Proving the ground-state spin of a dimer of σ-, π- and δ-bonded ions with five electrons as the crystal field varies

The cluster has eight orbitals and five electrons, with model parameters in eV:
- ion A: orbitals σ, π, π′ and δ at ε = 0, with π, π′ and δ raised by 0.5; U = 5, J = 0.8
- ion B: orbitals σ, π, π′ and δ at ε = −2, with π, π′ and δ raised by 0.5; U = 5, J = 0.8
Each atom has Σ εᵢnᵢ + U Σ nᵢ↑nᵢ↓, plus Kanamori's (U − 5J/2)nᵢnⱼ − 2J Sᵢ·Sⱼ + J(c†ᵢ↑c†ᵢ↓cⱼ↓cⱼ↑ + h.c.) for each pair of its orbitals. The hopping −t Σσ (c†ᵢσ cⱼσ + h.c.) has t = 2.8 for A(σ)–B(σ); t = 1.4 for A(π)–B(π) and A(π′)–B(π′); t = 0.35 for A(δ)–B(δ).

Let H(λ) be this Hamiltonian with λ eV added to the levels of A(σ) and B(σ). E(S) is the finite model's lowest energy with five electrons and total spin S. Which spin is lowest at each point of 0.5 ≤ λ ≤ 4?

Lower bounds are rounded down, intervals where the spin is proved are rounded inwards, and those that contain a crossing outwards. Percentages come from the printed intervals.

Values on a grid prove nothing in between, but each E is a minimum of functions linear in λ, and so is concave. It therefore lies above the chord through any two lower bounds, between their points, and below the straight line ⟨H(λ)⟩ of any one trial state, whose slope is that state's occupation of the raised orbitals. The lower bounds below come from verified Cholesky factorizations (the numbers of multiplets are 1008 for S = 1/2, 504 for S = 3/2 and 56 for S = 5/2; 3.1 s in all), and the lines from the lowest state at each point, rounded upwards.

λ | E(1/2) ≥ | line above E(1/2) | E(3/2) ≥ | line above E(3/2) | E(5/2) ≥ | line above E(5/2)
0.5 | 2.0798 | 1.0845 + 1.991λ | 2.0135 | 1.0189 + 1.9894λ | 2.8031 | 2.3032 + 1.0001λ
1 | 3.0745 | 1.0871 + 1.9875λ | 3.0075 | 1.0213 + 1.9864λ | 3.3031 | 2.3032 + 1.0001λ
1.4 | 3.8686 | 1.0927 + 1.9829λ | 3.8013 | 1.0256 + 1.9828λ | 3.7031 | 2.3032 + 1.0001λ
2 | 4.6567 | 2.6535 + 1.0017λ | 4.5382 | 2.5364 + 1.001λ | 4.3031 | 2.3032 + 1.0001λ
2.65 | 5.0029 | 4.9499 + 0.0201λ | 5.1888 | 2.5368 + 1.0008λ | 4.9531 | 2.3032 + 1.0001λ
2.8 | 5.0055 | 4.9612 + 0.0159λ | 5.3389 | 2.5369 + 1.0008λ | 5.1031 | 2.3032 + 1.0001λ
4 | 5.0159 | 4.9969 + 0.0048λ | 5.5075 | 5.4967 + 0.0028λ | 6.1795 | 6.1796 + 0.0001λ

The lines above E(1/2) from λ = 2.8 and 4 meet at λ ≈ 3.2162, at a height of 5.0123. The nearest rival chord, under E(3/2), is at 5.3974 there and clears both ends too, so S = 1/2 on that whole interval. Between λ = 1 and 1.4, the chord under E(5/2) minus the line 1.0213 + 1.9864λ above E(3/2) goes from 0.2954 to −0.09916, which gives S = 3/2 from 1 up to 1.299. Between λ = 1.4 and 1, the chord under E(3/2) minus the line 2.3032 + 1.0001λ above E(5/2) goes from 0.09796 to −0.2958, which gives S = 5/2 from 1.4 down to 1.3005. Between λ = 2.8 and 2.65, the chord under E(5/2) minus the line 4.9612 + 0.0159λ above E(1/2) goes from 0.09738 to −0.050235, which gives S = 1/2 from 2.8 down to 2.7011. The points were chosen one at a time, each near the middle of a long stretch that was still open. Using every interval's chords and the lines from its two ends, they decide this much:

point added | proved | share of the range left open
0.5 and 4 | S = 3/2 on (0.5, 0.55); S = 1/2 on (3.51, 4) | 85%
2 | S = 3/2 on (0.5, 0.74); S = 5/2 on (1.66, 2.43); S = 1/2 on (2.98, 4) | 42%
1 | S = 3/2 on (0.5, 1.16); S = 5/2 on (1.56, 2.43); S = 1/2 on (2.98, 4) | 27%
2.8 | S = 3/2 on (0.5, 1.16); S = 5/2 on (1.56, 2.62); S = 1/2 on (2.71, 4) | 14%
1.4 | S = 3/2 on (0.5, 1.299); S = 5/2 on (1.301, 2.626); S = 1/2 on (2.702, 4) | 2.2%
2.65 | S = 3/2 on (0.5, 1.2998); S = 5/2 on (1.3005, 2.7003); S = 1/2 on (2.7011, 4) | 0.043%

The quartet and the sextet cross somewhere in 1.2998 ≤ λ ≤ 1.3005. At λ = 1.4 their lines' slopes are 1.9828 and 1.0001, so raising λ favours the sextet. The sextet and the doublet cross somewhere in 2.7003 ≤ λ ≤ 2.7011. At λ = 2.65 their lines' slopes are 1.0001 and 0.0201, so raising λ favours the doublet.